A two-dimensional donor in a disc with a magnetic field: local-energy bounds

In effective atomic units, H = ½(−i∇ + A)² − 1/r acts in the 2D continuum region r < 2, with ψ = 0 at r = 2. The vector potential A_φ = r describes a uniform field B = 2. States go as e^(imφ). Bound E, the second level with m = −3, from both sides. Levels are counted within that sector.

Bounds, including intermediate ones, are rounded outwards (lower ones down, upper ones up). Gaps and shortfalls come from the printed numbers.

Here ½(m/r + A_φ)² = 4.5/r² − 3 + ½r². The terms −3 + ½r² are at least −3. Removing the wall at r = 2 lowers every level, to the Coulomb level n = 3 + 3/2 = 9/2, so E ≥ −1²/(2·4.5²) − 3 ≥ −3.025. A share 0.059 of the kinetic energy holds −1/r above its level n = 7/2, −(2/49)/0.059. The other 0.941 sees the empty cavity, whose second level exceeds 11.9, so E ≥ 0.941·11.9 − (2/49)/0.059 − 3 ≥ 7.506. The tangent 1/r ≤ (23/32)/r² + 8/23 turns the empty cavity's Bessel order 3 into 11/4. That function's second positive zero exceeds 9.429, so E ≥ 9.429²/8 − 8/23 − 3 ≥ 7.765.

Put r = 2x and write the radial function as r³ f(x). On 0 < x < 1,
  Hf = [−x f″ − 7f′ − (4 + 24x − 16x³)f]/(8x).
The boundary condition is f(1) = 0. Any such f with one simple node and a bounded local energy e = Hf/f is the second eigenfunction of H − e, with eigenvalue 0, so E lies between the extremes of e. The node is put at x = 7/11. For e to stay finite, f needs f′(0) = −(4/7)f(0) (the cusp), f″(1) = −7f′(1) and f″(7/11) = −11f′(7/11).

The simplest choice is f = 21021 − 12012x − 198394x² + 446004x³ − 355355x⁴ + 98736x⁵ = (1 − x)(7 − 11x)(3003 + 6006x − 17617x² + 8976x³). Then e = (97066 − 141839x + 108738x² − 29832x³ − 70468x⁴ + 35904x⁵)/(6006 + 12012x − 35234x² + 17952x³), which is least at x = 1 and greatest at x = 0, so −431/736 ≤ E ≤ 16.2.

Degree 7 allows:
  f = (1 − x)(7 − 11x)(105 + 210x − 251x² − 780x³ + 1128x⁴ − 396x⁵) = 735 − 420x − 4382x² + 1368x³ + 19175x⁴ − 31656x⁵ + 19536x⁶ − 4356x⁷,
  f′ = −420 − 8764x + 4104x² + 76700x³ − 158280x⁴ + 117216x⁵ − 30492x⁶,
  f″ = −8764 + 8208x + 230100x² − 633120x³ + 586080x⁴ − 182952x⁵,
  8x·Hf = 54152x − 9328x² − 655544x³ + 1624828x⁴ − 1810280x⁵ + 1099884x⁶ − 144640x⁷ − 401952x⁸ + 312576x⁹ − 69696x¹⁰,
  e = (1934 + 4640x − 14520x² + 13401x³ − 7376x⁴ − 744x⁵ + 4512x⁶ − 1584x⁷)/(210 + 420x − 502x² − 1560x³ + 2256x⁴ − 792x⁵).
Expand both polynomials in x^j(1 − x)^(7 − j):
j | numerator | denominator | ratio
0 | 1934 | 210 | 9.21
1 | 18178 | 1890 | 9.62
2 | 53934 | 6428 | 8.39
3 | 78091 | 9580 | 8.15
4 | 61518 | 6746 | 9.12
5 | 22548 | 2306 | 9.78
6 | 3278 | 424 | 7.73
7 | 263 | 32 | 8.22
The denominators are positive, so f has no other zero and e is a weighted mean of the ratios. Rows 6 and 5 prove 7.73 ≤ E ≤ 9.78. Subdivision sharpens that to 8.15 ≤ E ≤ 9.29, with e least near x = 0.98.

Degree 11 does better:
  f = (1 − x)(7 − 11x)(301 + 602x − 643x² − 1747x³ + 464x⁴ + 2992x⁵ − 1124x⁶ − 2457x⁷ + 2188x⁸ − 528x⁹) = 2107 − 1204x − 12026x² + 5967x³ + 27621x⁴ − 6625x⁵ − 56620x⁶ + 35945x⁷ + 47178x⁸ − 70107x⁹ + 33572x¹⁰ − 5808x¹¹,
  f′ = −1204 − 24052x + 17901x² + 110484x³ − 33125x⁴ − 339720x⁵ + 251615x⁶ + 377424x⁷ − 630963x⁸ + 335720x⁹ − 63888x¹⁰,
  f″ = −24052 + 35802x + 331452x² − 132500x³ − 1698600x⁴ + 1509690x⁵ + 2641968x⁶ − 5047704x⁷ + 3021480x⁸ − 638880x⁹,
  8x·Hf = 146664x − 84109x² − 806372x³ + 91419x⁴ + 3247820x⁵ − 2790043x⁶ − 3626900x⁷ + 8307053x⁸ − 7129284x⁹ + 3209496x¹⁰ − 27648x¹¹ − 982320x¹² + 537152x¹³ − 92928x¹⁴,
  e = (20952 + 41861x − 40478x² − 156808x³ + 124362x⁴ + 167623x⁵ − 282524x⁶ + 196824x⁷ − 68384x⁸ − 26640x⁹ + 35008x¹⁰ − 8448x¹¹)/(2408 + 4816x − 5144x² − 13976x³ + 3712x⁴ + 23936x⁵ − 8992x⁶ − 19656x⁷ + 17504x⁸ − 4224x⁹).
Expand both polynomials in x^j(1 − x)^(11 − j):
j | numerator | denominator | ratio
0 | 20952 | 2408 | 8.7010
1 | 272333 | 31304 | 8.6996
2 | 1530492 | 175456 | 8.7229
3 | 4819715 | 553768 | 8.7035
4 | 9350170 | 1079280 | 8.6633
5 | 11718015 | 1350352 | 8.6777
6 | 9682136 | 1107904 | 8.7391
7 | 5279401 | 603880 | 8.7425
8 | 1897802 | 218088 | 8.7020
9 | 438132 | 50072 | 8.7500
10 | 57840 | 6624 | 8.7319
11 | 3348 | 384 | 8.7188
Rows 4 and 9, rounded outwards, prove 8.6633 ≤ E ≤ 8.7501. Subdivision sharpens that to 8.6945 ≤ E ≤ 8.7311, with e least near x = 0.37.

The next level in the sector is Δ ≈ 9.09 higher. Polynomials that share a numerical solution's node, near x = 0.6360, are fitted to flatten e about its energy. Checked exactly, they give:
degree | lower | upper | gap/Δ | seconds
7 | 8.43 | 8.95 | 0.057 | 0.01
9 | 8.689 | 8.738 | 0.0054 | 0.02
11 | 8.7095 | 8.7128 | 3.6e-4 | 0.03
13 | 8.71094 | 8.71109 | 1.7e-5 | 0.04
16 | 8.71101460 | 8.71101510 | 5.5e-8 | 0.08

At E ≈ 8.711 the eigenfunction's series begins 1 − 0.571x − 5.71x² + 2.83x³ + 13.5x⁴ − 5.97x⁵, and f/2107 begins 1 − 0.571x − 5.71x² + 2.83x³ + 13.1x⁴ − 3.14x⁵. The printed f of degree 11 has ⟨r⟩ ≈ 1.173, against 1.173 for the eigenfunction (both uncertified). Its bounds are 0.0040 Δ apart, while its mean energy is only 7.4e-7 Δ below E (from unrounded values). With the node held at 7/11, the fit of degree 16 gives only 8.694 ≤ E ≤ 8.735, a gap of 0.0045 Δ. The comparison bounds fall short of the best upper bound by 1.3 Δ (free atom), 0.13 Δ (shared kinetic energy) and 0.10 Δ (inverse-square tangent).

Local-energy bounds on the same level as the outer wall moves:
outer wall's r | lower | upper
1.4 | 20.2962 | 20.2963
1.8 | 11.2495 | 11.2496
2 | 8.7110 | 8.7111
2.6 | 4.6103 | 4.6104